The saturation field of the spin-1 Heisenberg dimerized J₁–J₂ chain with biquadratic exchange

Each cell n ∈ ℤ has spins aₙ and bₙ of length 1 (ħ = 1), and

H = H₀ − h Sᶻ_total, with H₀ = Σₙ [aₙ·bₙ + 1.5 bₙ·aₙ₊₁ + 0.75 (aₙ·aₙ₊₁ + bₙ·bₙ₊₁) − 0.5 (aₙ·bₙ)² − 0.75 (bₙ·aₙ₊₁)² − 0.375 [(aₙ·aₙ₊₁)² + (bₙ·bₙ₊₁)²]].

Bracket h_sat, the least h at which the polarized state is a ground state.

Bounds and percentage ranges are rounded outwards (lower ends down, upper ends up). Excesses come from the printed numbers.

The polarized state has ⟨H₀⟩ = 1 + 1.5 × 1 + 2 × 0.75 × 1 − 0.5 × 1 − 0.75 × 1 − 2 × 0.375 × 1 = 2 per cell. A magnon (one spin lowered by a step) of momentum k costs an eigenvalue of h + T, where the Hermitian matrix T has

T_aa = −4 + 1.5 cos k, T_bb = −4 + 1.5 cos k, T_ab = 1 + 1.5 e^(−ik).

With u = cos k, det(h + T) = h² + 3uh − 8h + 2.25u² − 15u + 12.75. This is h(h − 5) at k = 0 and (h − 6)(h − 5) at k = π. Over all k, the largest root in h occurs at cos k = −3/4. Below it a magnon lowers the energy, so h_sat ≥ h₁ = 6.125, where det(h + T) = 2.25(u + 0.75)².

N magnons that change H₀ by E prove h_sat ≥ −E/N. A site named twice is lowered twice. On Bloch sums of the magnon pairs a₁a₁, a₁a₂, b₁b₁ and b₁a₂ with momentum 0, H₀ changes by [[−10.75, 2.25, −1.25, 2.25], [2.25, −7.625, 0, 1], [−1.25, 0, −10.75, 2.25], [2.25, 1, 2.25, −7.25]], with lowest level at most −13.7765, so h_sat ≥ 6.8882, above h₁. Each row below limits the span from the first magnon to the last, in sites ordered a₁, b₁, a₂, …, which cramps the larger N.

N | greatest span | states | momentum | mean span | h_sat ≥ | above h₁?
2 | 48 | 98 | 0 | 0.4 | 7.1398 | yes
3 | 24 | 648 | 0.77π | 12.2 | 6.7803 | yes
4 | 12 | 860 | 0 | 7.4 | 7.0434 | yes
5 | 8 | 756 | 0.54π | 6.6 | 6.3731 | yes
6 | 6 | 432 | 0 | 5.6 | 5.8612 | no

The two magnons favour a₁a₁ (37%), b₁b₁ (37%) and b₁a₂ (12%), with the rest spread over other configurations.

From above, H is the sum of the translates of

K = a₂·b₂ + (3/4) (b₁·a₂ + b₂·a₃ + a₂·a₃ + b₁·b₂) − (1/2) (a₂·b₂)² − (3/8) [(b₁·a₂)² + (b₂·a₃)² + (a₂·a₃)² + (b₁·b₂)²] − h[(1/2) (aᶻ₂ + aᶻ₃ + bᶻ₁ + bᶻ₂)],

whose polarized state lies below all its states with 1, 2, 3 and 4 magnons beyond h ≈ 7.000, 8.30702, 5.750 and 5.250 respectively (no larger number needs more than the highest of these), so h_sat ≤ 8.308. Longer runs of sites, and added terms that cancel between translates, give these upper bounds:

best cluster tried of each length | equal shares | best terms added | excess over 7.1398 | time
b₁…a₃ | 8.308 | 7.376 | 3.3% | 0.1 s
a₁…a₃ | 8.758 | 7.250 | 1.5% | 0.2 s
a₁…b₃ | 8.998 | 7.212 | 1.0% | 1 s

So 7.1398 ≤ h_sat ≤ 7.212, which exceeds h₁ by 16.5 to 17.8%. The lower bound comes from the row with N = 2 and greatest span 48, and the upper from the row a₁…b₃, by separate certificates that are not printed.

With coupling g on (aₙ·aₙ₊₁)² + (bₙ·bₙ₊₁)², and 2, 3 and 4 magnons kept within spans of only 32, 16 and 10 sites, which can understate or hide their binding:

g | h₁ | reached at | from 2 to 4 magnons | best upper bound on a₁…b₃
−0.1875 | 6.125 | cos k = −3/4 | 6.7845 (N = 2) | 6.8496
−0.5625 | 6.125 | cos k = −3/4 | 7.5207 (N = 2) | 7.6010
−0.75 | 6.125 | cos k = −3/4 | 7.9202 (N = 2) | 8.0093
−1.125 | 6.125 | cos k = −3/4 | 8.7568 (N = 2) | 8.8619
−1.5 | 6.125 | cos k = −3/4 | 9.6250 (N = 2) | 9.7432